A Delsarte–Yudin test of an eigenspace embedding of the locally Petersen Hall graph as a ground state of 1/r⁴ on S²⁴

N = 65 classical particles lie on the unit sphere in ℝ²⁵, and r is the chord between two. The energy E sums 1/r⁴ over all 2080 pairs, and E₀ is its minimum. The candidate is the vertices of the locally Petersen Hall graph, which is distance-regular with intersection array {10, 6, 4; 1, 2, 5}, projected on the eigenspace −3 of its adjacency matrix and normalized.

Bounds are rounded outwards (lower ones down, upper ones up). Unlike other decimals, differences from a bound (also as percentages) use its printed value, and shares of the slack are rounded so that they add up.

A vertex has 10, 30, 24 others at graph distances 1, 2, 3. The eigenvalue equation for the inner products t_i at distance i reads 10t₁ = −3, 1 + 3t₁ + 6t₂ = −3t₁, 2t₁ + 4t₂ + 4t₃ = −3t₂, so they are −3/10, 2/15, −1/12. Their squares sum to 13/5 over all vertices, which confirms the dimension 65/(13/5) = 25.

With t = x·y = 1 − r²/2, a pair has f(t) = 1/(2 − 2t)². The zonal polynomials of S²⁴ are P₁ = t, P₂ = (25t² − 1)/24, P₃ = (9t³ − t)/8, P₄ = (261t⁴ − 54t² + 1)/208, P₅ = (899t⁵ − 290t³ + 15t)/624, … Decimals are calculated from unrounded values, and then rounded.
t | partners n | f | P₂ | P₃ | P₄ | P₅
−3/10 | 10 | 25/169 | 5/96 | 57/8000 | −1343/160000 | 2937/1600000
−1/12 | 24 | 36/169 | −119/3456 | 5/512 | 113/36864 | −0.0017400
2/15 | 30 | 225/676 | −5/216 | −7/500 | 53/90000 | 0.0021642
So E/N = ½ Σ n f = 431/52. The candidate's structure factors S_k = 1 + Σ n P_k are S₁ = 0, S₂ = 0, S₃ = 1417/1600, S₄ = 64467/64000, S₅ = 1.0415, so it's a 2-design. Any configuration's S_k are sums of squares, and for h = Σ c_k P_k,
2E/N = 65c₀ − h(1) + Σ n (f − h) + Σ_(k≥1) c_k S_k.
A bound needs h ≤ f and c₁, c₂, … ≥ 0.

Interpolating f at its own −3/10, −3/10, −1/12, −1/12, 2/15, 2/15 gives Newton coefficients 25/169, 500/2197, 9600/28561, 158400/371293, 0.66006, 0.95524, and h = 0.28564 + 0.63177 P₁ + 0.9721 P₂ + 1.1834 P₃ + 1.0082 P₄ + 0.66304 P₅. It proves E₀/N ≥ 6.911, and misses the candidate by (c₃S₃ + c₄S₄ + c₅S₅)/2 ≈ 1.38.

In an ideal 3-design, the 64 partners would have Σt = −1, Σt² = 8/5, Σt³ = −1. Gauss quadrature puts them at the roots of 65t² + 40t − 1, that is at −0.6394, 0.0241, with weights 3.83, 60.17. Let h touch f nearby. The divided differences of f at −2/3, −2/3, 0, 0 are
order 0: 9/100, 9/100, 1/4, 1/4
order 1: 27/250, 6/25, 1/2
order 2: 99/500, 39/100
order 3: 36/125
Newton's products expand as
t + 2/3 = 2/3 + P₁
(t + 2/3)² = 109/225 + (4/3) P₁ + (24/25) P₂
(t + 2/3)²t = 4/75 + (5/9) P₁ + (32/25) P₂ + (8/9) P₃
So h = 854/3125 + (133/250) P₁ + (1746/3125) P₂ + (32/125) P₃. The slack f − h = (9/500)(t + 2/3)²t²(21 − 16t)/(1 − t)² is nonnegative on [−1, 1). Hence E₀/N ≥ (65c₀ − h(1))/2 = (65 × 854/3125 − 81/50)/2, and
8.071 ≤ E₀/N ≤ 8.289.

These bounds differ by 0.218, which is 24% of the 0.912 saved over random positions. Of the slack, 7.6% comes from t = −3/10, 4.5% from t = −1/12, 35.6% from t = 2/15 and 52.3% from S₃. The candidate is not a ground state: numerical descent reaches a verified E/N ≤ 8.130, which is below the candidate's E/N by 0.158, or 72% of the gap. So 8.071 ≤ E₀/N ≤ 8.130.

Lower degrees give 7.75 (degree 1, contacts at −0.016) and 8.00 (degree 2, contacts at −1, 0.01).